Anticommuting sets for six Majorana fermions with five couplings

The γᵢ are Hermitian, with γᵢγⱼ + γⱼγᵢ = 2δᵢⱼ, and act on 8 states, of both fermion parities. A string is a Hermitian product such as iγ₁γ₂, and squares to 1. Enclose the lowest eigenvalue E₀ of
  (a) H = −iγ₁γ₂ − 2iγ₁γ₃ − 2γ₁γ₂γ₄γ₅ + 4γ₁γ₂γ₄γ₆ + γ₁γ₄γ₅γ₆
  (b) H = −iγ₁γ₂ + iγ₁γ₃ − 2γ₁γ₂γ₄γ₅ − 2γ₁γ₂γ₄γ₆ − 3γ₁γ₄γ₅γ₆
  (c) H = −3iγ₁γ₂ − 3iγ₁γ₃ + 3γ₁γ₂γ₄γ₅ − 3γ₁γ₂γ₄γ₆ + 4γ₁γ₄γ₅γ₆

Bounds are rounded outwards (lower ones down, upper ones up). Percentages come from the rounded numbers as printed.

(a) Giving each term its own lowest eigenvalue, E₀ ≥ −10. These terms anticommute:
  iγ₁γ₂ with iγ₁γ₃, γ₁γ₄γ₅γ₆
  iγ₁γ₃ with γ₁γ₂γ₄γ₅, γ₁γ₂γ₄γ₆, γ₁γ₄γ₅γ₆
  γ₁γ₂γ₄γ₅ with γ₁γ₂γ₄γ₆, γ₁γ₄γ₅γ₆
  γ₁γ₂γ₄γ₆ with γ₁γ₄γ₅γ₆
A sum Σ aP of mutually anticommuting strings squares to Σ a², so it is at least −√(Σ a²). Splitting the terms into such groups,
  −2iγ₁γ₃ − 2γ₁γ₂γ₄γ₅ + 4γ₁γ₂γ₄γ₆ + γ₁γ₄γ₅γ₆ ≥ −√(4 + 4 + 16 + 1) = −5
  −iγ₁γ₂ ≥ −1
and E₀ ≥ −6.

Putting a = ⟨P⟩ gives Σ⟨P⟩² ≤ 1 on any such set. These inequalities can be added with weights, even where the sets overlap. The weighted sets
  2 × {iγ₁γ₂, iγ₁γ₃, γ₁γ₄γ₅γ₆}
  9 × {iγ₁γ₃, γ₁γ₂γ₄γ₅, γ₁γ₂γ₄γ₆, γ₁γ₄γ₅γ₆}
add up to 2⟨iγ₁γ₂⟩² + 11⟨iγ₁γ₃⟩² + 9⟨γ₁γ₂γ₄γ₅⟩² + 9⟨γ₁γ₂γ₄γ₆⟩² + 11⟨γ₁γ₄γ₅γ₆⟩² ≤ 11. By Cauchy–Schwarz, with each squared coupling divided by its coefficient in that sum,
  ⟨H⟩² ≤ 11·(1/2 + 4/11 + 4/9 + 16/9 + 1/11) = 629/18,
so E₀ ≥ −5.9114.

For an upper bound, start from the uniform mixture with iγ₁γ₂ = iγ₄γ₆ = 1. With c = cos θ and s = sin θ, U = exp(iθG/2) has U†PU = cP + i·sPG if P anticommutes with G. Apply U in turn for
  G = iγ₅γ₆, c₁ = 15/17, s₁ = 8/17
  G = iγ₂γ₃, c₂ = 12/13, s₂ = 5/13
  G = γ₂γ₄γ₅γ₆, c₃ = 40/41, s₃ = −9/41
Only products of the fixed strings have nonzero means in the starting state, so ⟨iγ₁γ₂⟩ = c₂c₃ = 480/533, ⟨iγ₁γ₃⟩ = s₂ = 5/13, ⟨γ₁γ₂γ₄γ₅⟩ = s₁c₂c₃ = 3840/9061, ⟨γ₁γ₂γ₄γ₆⟩ = −c₁c₂c₃ = −7200/9061, ⟨γ₁γ₄γ₅γ₆⟩ = c₂s₃ = −108/533. This gives ⟨H⟩ = −480/533 − 2·(5/13) − 2·(3840/9061) + 4·(−7200/9061) − 108/533 ≤ −5.8984.

Hence −5.9114 ≤ E₀ ≤ −5.8984, a gap of 0.22% of the trial energy's depth below the spectrum's mean (at 0). Numerically (uncertified) E₀ ≈ −5.91137, so the upper bound has over 99% of the slack.

(b) Term by term, E₀ ≥ −9. Grouping the terms,
  iγ₁γ₃ − 2γ₁γ₂γ₄γ₅ − 2γ₁γ₂γ₄γ₆ − 3γ₁γ₄γ₅γ₆ ≥ −√(1 + 4 + 4 + 9) = −3√2
  −iγ₁γ₂ ≥ −1
and E₀ ≥ −1 − 3√2 ≥ −5.2427.

The weighted sets
  1 × {iγ₁γ₂, iγ₁γ₃, γ₁γ₄γ₅γ₆}
  3 × {iγ₁γ₃, γ₁γ₂γ₄γ₅, γ₁γ₂γ₄γ₆, γ₁γ₄γ₅γ₆}
add up to ⟨iγ₁γ₂⟩² + 4⟨iγ₁γ₃⟩² + 3⟨γ₁γ₂γ₄γ₅⟩² + 3⟨γ₁γ₂γ₄γ₆⟩² + 4⟨γ₁γ₄γ₅γ₆⟩² ≤ 4. By Cauchy–Schwarz,
  ⟨H⟩² ≤ 4·(1 + 1/4 + 4/3 + 4/3 + 9/4) = 74/3,
so E₀ ≥ −4.9666.

For an upper bound, start from the uniform mixture with iγ₁γ₂ = 1, iγ₄γ₅ = −1. Apply U in turn for
  G = iγ₂γ₆, c₁ = 21/29, s₁ = 20/29
  G = iγ₅γ₆, c₂ = 21/29, s₂ = 20/29
  G = iγ₂γ₃, c₃ = 24/25, s₃ = −7/25
Then ⟨iγ₁γ₂⟩ = c₁c₃ = 504/725, ⟨iγ₁γ₃⟩ = c₁s₃ = −147/725, ⟨γ₁γ₂γ₄γ₅⟩ = c₁c₂c₃ = 10584/21025, ⟨γ₁γ₂γ₄γ₆⟩ = c₁s₂c₃ = 2016/4205, ⟨γ₁γ₄γ₅γ₆⟩ = s₁ = 20/29. This gives ⟨H⟩ = −504/725 − 147/725 − 2·(10584/21025) − 2·(2016/4205) − 3·(20/29) ≤ −4.9325.

Hence −4.9666 ≤ E₀ ≤ −4.9325, a gap of 0.69% of the trial energy's depth below the spectrum's mean (at 0). Numerically E₀ ≈ −4.9656, so the upper bound has 97% of the slack.

(c) Term by term, E₀ ≥ −16. Grouping the terms,
  −3iγ₁γ₃ + 3γ₁γ₂γ₄γ₅ − 3γ₁γ₂γ₄γ₆ + 4γ₁γ₄γ₅γ₆ ≥ −√(9 + 9 + 9 + 16) = −√43
  −3iγ₁γ₂ ≥ −3
and E₀ ≥ −3 − √43 ≥ −9.5575.

The weighted sets
  2 × {iγ₁γ₂, iγ₁γ₃, γ₁γ₄γ₅γ₆}
  3 × {iγ₁γ₃, γ₁γ₂γ₄γ₅, γ₁γ₂γ₄γ₆, γ₁γ₄γ₅γ₆}
add up to 2⟨iγ₁γ₂⟩² + 5⟨iγ₁γ₃⟩² + 3⟨γ₁γ₂γ₄γ₅⟩² + 3⟨γ₁γ₂γ₄γ₆⟩² + 5⟨γ₁γ₄γ₅γ₆⟩² ≤ 5. By Cauchy–Schwarz,
  ⟨H⟩² ≤ 5·(9/2 + 9/5 + 9/3 + 9/3 + 16/5) = 155/2,
so E₀ ≥ −√310/2 ≥ −8.8035.

For an upper bound, start from the uniform mixture with iγ₁γ₂ = iγ₄γ₅ = 1. Apply U in turn for
  G = iγ₅γ₆, c₁ = 21/29, s₁ = −20/29
  G = γ₂γ₄γ₅γ₆, c₂ = 15/17, s₂ = −8/17
  G = iγ₂γ₃, c₃ = 12/13, s₃ = 5/13
Then ⟨iγ₁γ₂⟩ = c₂c₃ = 180/221, ⟨iγ₁γ₃⟩ = c₂s₃ = 75/221, ⟨γ₁γ₂γ₄γ₅⟩ = −c₁c₂c₃ = −3780/6409, ⟨γ₁γ₂γ₄γ₆⟩ = −s₁c₂c₃ = 3600/6409, ⟨γ₁γ₄γ₅γ₆⟩ = s₂ = −8/17. This gives ⟨H⟩ = −3·(180/221) − 3·(75/221) + 3·(−3780/6409) − 3·(3600/6409) + 4·(−8/17) = −3317/377 ≤ −8.7984.

Hence −8.8035 ≤ E₀ ≤ −8.7984, a gap of 0.058% of the trial energy's depth below the spectrum's mean (at 0). Numerically E₀ ≈ −8.80090, so the lower bound has 51% of the slack.